A bound from hypervirial identities for a cubic potential in three dimensions

(a) A particle in three dimensions has H = −∇² + V with V = r³/2 (ħ²/2m = 1). E₀ is its lowest energy with angular momentum ℓ = 1. Bound E₀ from below using only the relations between the moments of an eigenstate.
(b) As in (a), with ℓ = 2.
(c) As in (a), with ℓ = 3.

Bounds are rounded outwards (lower ones down, upper ones up). Gaps and percentages come from the rounded numbers as printed.

(a) Writing ψ = rYf(r), with Y a spherical harmonic, makes f a radial function in 5 dimensions, with ∇²f = f″ + 4f′/r and weight r⁴.

In an eigenstate the commutator of H with rⁿ⁺¹ d/dr averages to zero. Eliminating f′² by the equation of motion leaves E⟨rⁿ⟩ = ⟨rⁿV + rⁿ⁺¹V′/(2n + 2)⟩ − (n(n − 3)(n + 3)/(4(n + 1)))⟨rⁿ⁻²⟩. A combination of these reads E⟨w⟩ = ⟨wU⟩, and if its weight w(r) is positive then E ≥ inf U.

Here
  n = 1: E⟨r⟩ = ⟨7r⁴/8 + 1/r⟩
The weight w = r gives wU = 7r⁴/8 + 1/r, and
  r²(U − 7/4) = 7r⁵/8 − 7r²/4 + 1 = r(r − 1)²(7r²/8 + 7r/4 + 21/8) + (7/4)(r − 3/4)² + 1/64 ≥ 0
so E₀ ≥ 7/4 = 1.75.

Upper bound. The mean energy of any trial state is at least E₀. The state f = e^(−a²r²/2) has ⟨rⁿ⁺²⟩/⟨rⁿ⟩ = (n + 5)/(2a²) and ⟨r⟩ = 8/(3√π·a), and kinetic energy 5a²/2. So ⟨H⟩ = 5a²/2 + 4/(√π·a³), which has a minimum near a = 1.06, and a = 11/10 gives E₀ ≤ 121/40 + 4000/(1331√π) < 4.721.

So 1.750 ≤ E₀ ≤ 4.721, a gap of 63% of the height above the bottom of the well. Numerically (uncertified) E₀ ≈ 4.6925. On the same scale the lower bound misses it by 63%, and the upper by 0.61%.

(b) Writing ψ = r²Yf(r), with Y a spherical harmonic, makes f a radial function in 7 dimensions, with ∇²f = f″ + 6f′/r and weight r⁶.

Eliminating f′² by the equation of motion leaves E⟨rⁿ⟩ = ⟨rⁿV + rⁿ⁺¹V′/(2n + 2)⟩ − (n(n − 5)(n + 5)/(4(n + 1)))⟨rⁿ⁻²⟩.

Here
  n = 1: E⟨r⟩ = ⟨7r⁴/8 + 3/r⟩
The weight w = r gives wU = 7r⁴/8 + 3/r, and
  r²(U − 17/5) = 7r⁵/8 − 17r²/5 + 3 = (r − 6/5)²(7r³/8 + 95r²/48 + 125r/36 + 25/12) + 29r⁴/240 + 4r³/225 ≥ 0
so E₀ ≥ 17/5 = 3.4.

Upper bound. The state f = e^(−a²r²/2) has ⟨rⁿ⁺²⟩/⟨rⁿ⟩ = (n + 7)/(2a²) and ⟨r⟩ = 16/(5√π·a), and kinetic energy 7a²/2. So ⟨H⟩ = 7a²/2 + 32/(5√π·a³), which has a minimum near a = 1.09, and a = 11/10 gives E₀ ≤ 847/200 + 6400/(1331√π) < 6.948.

So 3.400 ≤ E₀ ≤ 6.948, a gap of 51% of the height above the bottom of the well. Numerically (uncertified) E₀ ≈ 6.9337. On the same scale the lower bound misses it by 51%, and the upper by 0.21%.

(c) Writing ψ = r³Yf(r), with Y a spherical harmonic, makes f a radial function in 9 dimensions, with ∇²f = f″ + 8f′/r and weight r⁸.

Eliminating f′² by the equation of motion leaves E⟨rⁿ⟩ = ⟨rⁿV + rⁿ⁺¹V′/(2n + 2)⟩ − (n(n − 7)(n + 7)/(4(n + 1)))⟨rⁿ⁻²⟩.

Here
  n = 1: E⟨r⟩ = ⟨7r⁴/8 + 6/r⟩
The weight w = r gives wU = 7r⁴/8 + 6/r, and
  r²(U − 16/3) = 7r⁵/8 − 16r²/3 + 6 = r(r − 4/3)²(7r²/8 + 7r/3 + 14/3) + (80/27)(r − 7/5)² + 26/135 ≥ 0
so E₀ ≥ 16/3 > 5.33.

Upper bound. The state f = e^(−a²r²/2) has ⟨rⁿ⁺²⟩/⟨rⁿ⟩ = (n + 9)/(2a²) and ⟨r⟩ = 128/(35√π·a), and kinetic energy 9a²/2. So ⟨H⟩ = 9a²/2 + 64/(7√π·a³), which has a minimum near a = 1.11, and a = 9/8 gives E₀ ≤ 729/128 + 32768/(5103√π) < 9.32.

So 5.33 ≤ E₀ ≤ 9.32, a gap of 43% of the height above the bottom of the well. Numerically (uncertified) E₀ ≈ 9.302. On the same scale the lower bound misses it by 43%, and the upper by 0.19%.